Quantum bond vibrations in a C₁₂H₁₀⁺ skeleton with one four-membered ring and one eight-membered ring

In a Su–Schrieffer–Heeger model without Coulomb terms, 11 π electrons in all, each of spin ½, move on 12 carbon atoms, bonded along 1–2–3–4–5–6–7–8–9–10–11–12, 2–11, 3–10. The one-electron matrix h has −t on each of the 13 bonds, and each t is the coordinate of its own untruncated oscillator, with the potential (t − 1)²/κ and the quantum ω. In units of an unstrained bond's hopping, κ = 0.8 and ω = 0.1. Enclose the ground energy E, counted from the free oscillators' zero-point energy.

Bounds are rounded outwards (lower ones down, upper ones up), and both terms of a bond's energy are rounded so as to lower it. The tables' gaps come from the printed numbers.

At t = 1, det(x + h) = x²(x − 1)(x + 1)(x⁴ + 2x³ − 4x² − 5x + 5)(x⁴ − 2x³ − 4x² + 5x + 5). The occupied Hückel levels are −2.467, −1.777, −1.467, −1.000, −0.777, 0, the last singly, which before rounding give −14.977. A Lewis structure that doubles 1–2, 3–10, 4–5, 6–7, 8–9, at t = 1.8, gives E ≤ −5·2.8 = −14.

At any geometry the electrons' energy is at least −tr|X| − μ, with X = h − μ, and tr|X| ≤ tr(A + XA⁻¹X)/2 for every matrix A > 0. That is quadratic in the t's, so H lies above a set of softened harmonic oscillators. For μ = 0 and a diagonal A, each atom adds −A/2. A bond gains −ct², with c the mean of 1/A on its two atoms, and its ground energy is −c/(1 − κc) + (ω/2)(√(1 − κc) − 1).
A = 2.3, as in McClelland's bound, gives E ≥ −12·1.15 − 13(0.6667 + 0.0097) = −22.5932. Better, take A = 1.7 on the two atoms with one bond, 2.2 on the six atoms with two bonds and 2.6 on the four atoms with three bonds:
two bonds of type 1–3: c = 215/442, 1 − κc = 135/221, energy −0.7963 − 0.011
five bonds of type 2–2: c = 5/11, 1 − κc = 7/11, energy −0.7143 − 0.0102
two bonds of type 2–3: c = 60/143, 1 − κc = 95/143, energy −0.6316 − 0.0093
four bonds of type 3–3: c = 5/13, 1 − κc = 9/13, energy −0.5556 − 0.0084
So E ≥ −(2·1.7 + 6·2.2 + 4·2.6)/2 − 2·0.8073 − 5·0.7245 − 2·0.6409 − 4·0.564 = −22.2749.

From above, relaxing the bonds to t = 1 + κp, with p the bond order, moves the levels to −3.44, −2.63, −2.21, −1.58, −1.37, −0.21, at an elastic cost of 3.869. From the unrounded levels, that determinant gives E ≤ −18.783, and mixing in states with one phonon and one electron–hole pair gives E ≤ −18.832 (20 ms). The tables give upper minus lower bound relative to the upper bound's gain over Hückel, here 3.855. The choice A = |X|, with μ at the Fermi level, makes the inequality exact at one geometry, but here μ lies on the half-filled level, so |X| is singular. The first two rows are worked above, and the last bound is a separate certificate with a full matrix A.
A | E ≥ | gap
a number | −22.5932 | 98%
by number of bonds | −22.2749 | 89%
optimized (50 ms) | −19.283 | 12%

The optimized A leaves frequencies of 0.11, 0.31, 0.34, 0.54, 0.55, 0.59, 0.59, 0.70, 0.75, 0.75, 0.77, 0.81, 0.84 times ω. Against the determinant it loses 0.500, 46% of that in the potential's minimum and 54% in zero-point energy, while the phonon admixture gains 0.049. Uncertified:
bonds | relaxed t | mean t in the lower bound
1–2, 11–12 | 1.70 | 1.69
2–3, 10–11 | 1.29 | 1.29
2–11 | 1.22 | 1.22
3–4, 9–10 | 1.59 | 1.48
3–10 | 1.26 | 1.36
4–5, 8–9 | 1.38 | 1.48
5–6, 7–8 | 1.60 | 1.49
6–7 | 1.37 | 1.48

one change | range of relaxed t | E ≥, optimized A | E ≤ | gap
ω = 0.03 | as above | −19.092 | −18.798 | 7.7%
ω = 0.3 | as above | −19.773 | −18.915 | 22%
ω = 0.5 | as above | −20.197 | −18.986 | 30%
ω = 1 | as above | −21.130 | −19.127 | 48%
κ = 0.1 | 1.03 to 1.08 | −15.585 | −15.453 | 28%
κ = 0.2 | 1.06 to 1.17 | −16.124 | −15.932 | 20%
κ = 0.3 | 1.09 to 1.25 | −16.653 | −16.412 | 17%
κ = 1.2 | 1.31 to 2.07 | −21.417 | −20.791 | 11%
κ = 1.5 | 1.36 to 2.36 | −23.040 | −22.273 | 11%